Local energies of the transverse-field Ising ladder

Each cell n ∈ ℤ has two spins ½, with Pauli matrices (Xₙ, Yₙ, Zₙ) and (X′ₙ, Y′ₙ, Z′ₙ), and

H = Σₙ [−ZₙZₙ₊₁ − Z′ₙZ′ₙ₊₁ − 0.25 ZₙZ′ₙ − Xₙ − X′ₙ].

Bound the ground-state energy per cell, e, by Barta's inequality with Jastrow functions.

Bounds are rounded outwards (lower ones down, upper ones and ⟨H⟩ up), but a fraction's decimal after ≈ is rounded to the nearest. Gaps come from the printed bounds.

No off-diagonal element in the z basis is positive. The ground state is then nonnegative, so for any ψ > 0, e is an average of the local energy Hψ/ψ per cell over configurations, and at least its minimum. A pattern lists the sites in the order 1, 1′, 2, … and repeats.

For ψ = 1 the local energy is −4.25 on ↑↑, −3.75 on ↑↓, −2 on ↑↑↑↓, −0.25 on ↑↑↓↓ and −2.75 on ↑↑↑↑↑↓, and a search of all patterns finds nothing lower than −4.25.

For ψ = Πₙ u^((1/2) (ZₙZ′ₙ + Z′ₙZₙ₊₁)), lowering Zₙ multiplies ψ by u^(−Z′ₙ₋₁ − Z′ₙ); lowering Z′ₙ, by u^(−Zₙ − Zₙ₊₁) (with the values before the move).

pattern | local energy | at u = 16/15
↑↑ | −2.25 − 2u⁻² | −4.0078
↑↓ | −1.75 − 2u² | −4.0256
↑↑↑↓ | −1 − 0.5(u⁻² + u²) | −2.0083
↑↑↓↓ | −0.25 | −0.2500
↑↑↑↓↑↓ | −1.25 − (1/3)u⁻² − u² | −2.6807

Each piece of the local energy depends on at most three consecutive spins, so a configuration is a path through overlapping words, and the lowest is a cycle. The table shows a few, including the lowest from a search of them all, the pattern ↑↓, so e ≥ −3623/900 ≈ −4.0256.

For ψ = Πₙ u^((1/2) ZₙZ′ₙ) v^((1/2) (ZₙZₙ₊₁ + Z′ₙZ′ₙ₊₁)) w^((1/2) Z′ₙZₙ₊₁), lowering Zₙ multiplies ψ by u^(−Z′ₙ) v^(−Zₙ₋₁ − Zₙ₊₁) w^(−Z′ₙ₋₁); lowering Z′ₙ, by u^(−Zₙ) v^(−Z′ₙ₋₁ − Z′ₙ₊₁) w^(−Zₙ₊₁).

pattern | local energy | at u = 7/6, v = 3/2, w = 7/6
↑↑ | −2.25 − 2u⁻¹v⁻²w⁻¹ | −2.9031
↑↓ | −1.75 − 2uv⁻²w | −2.9599
↑↑↑↓ | −0.5(u⁻¹v⁻²w + u⁻¹v²w⁻¹ + uv⁻²w⁻¹ + uv²w) | −2.8022
↑↑↓↓ | 1.75 − 2u⁻¹v²w | −2.7500

With words of five spins, the search finds no cycle below the pattern ↑↓, so e ≥ −959/324 ≈ −2.9599.

For ψ = Πₙ u^((1/2) (ZₙZ′ₙ + Z′ₙZₙ₊₂)) v^((1/2) (ZₙZₙ₊₁ + Z′ₙZ′ₙ₊₁)) w^((1/2) (ZₙZ′ₙ₊₁ + Z′ₙZₙ₊₁)), lowering Zₙ multiplies ψ by u^(−Z′ₙ₋₂ − Z′ₙ) v^(−Zₙ₋₁ − Zₙ₊₁) w^(−Z′ₙ₋₁ − Z′ₙ₊₁); lowering Z′ₙ, by u^(−Zₙ − Zₙ₊₂) v^(−Z′ₙ₋₁ − Z′ₙ₊₁) w^(−Zₙ₋₁ − Zₙ₊₁).

pattern | local energy | at u = 13/12, v = 23/15, w = 16/15
↑↑ | −2.25 − 2u⁻²v⁻²w⁻² | −2.8871
↑↓ | −1.75 − 2u²v⁻²w² | −2.8859
↑↑↑↓ | −0.5(u⁻²v⁻²w² + u⁻²v²w⁻² + u²v⁻²w⁻² + u²v²w²) | −2.8756
↑↑↓↓ | 1.75 − 2u⁻²v²w² | −2.8087

With words of seven spins, the search finds no cycle below the pattern ↑↑, so e ≥ −2.8871.

A matrix-product state of bond dimension 32 gives e ≤ −2.712. Each row below optimizes one factor for every product of z components of its type and of even degree. Distances count places in the order above. The factors printed above were simplified, so a row of the same type can do better. A gap is the distance to −2.712 as a fraction of |e| ≈ 2.712.

products | factors | e ≥ | gap | some lowest patterns | ⟨H⟩ in ψ | time
pairs, distance ≤ 1 | 2 | −4.016 | 48% | ↑↑, ↓↑ | −2.015 | 0.01 s
pairs, distance ≤ 2 | 4 | −2.884 | 6.3% | ↑↑, ↓↑, ↑↑↑↓ | −2.541 | 0.02 s
pairs, distance ≤ 3 | 6 | −2.884 | 6.3% | ↑↑, ↓↑, ↑↑↑↓ | −2.548 | 0.01 s
pairs, distance ≤ 4 | 8 | −2.795 | 3.1% | ↑↑, ↑↓, ↓↑ | −2.592 | 0.03 s
pairs, distance ≤ 5 | 10 | −2.795 | 3.1% | ↑↑, ↑↓, ↓↑ | −2.593 | 0.04 s
pairs, distance ≤ 6 | 12 | −2.774 | 2.3% | ↑↑, ↑↓, ↓↑ | not computed | 0.2 s
degree ≤ 4, distance ≤ 3 | 8 | −2.881 | 6.2% | ↑↑, ↑↓, ↓↑ | −2.551 | 0.02 s
degree ≤ 4, distance ≤ 4 | 16 | −2.756 | 1.6% | ↑↑, ↑↓, ↓↑ | −2.622 | 0.1 s

So local energies and that state give −2.756 ≤ e ≤ −2.712. The lower bound comes from the optimized factors of the row “degree ≤ 4, distance ≤ 4”, by a separate certificate that is not printed. For comparison, locally translation-invariant density matrices on seven spins give e ≥ −2.738 (0.2 s), a gap of 0.026, which is 1.7 times narrower than the 0.044 of local energies. Altogether, with those density matrices, −2.738 ≤ e ≤ −2.712.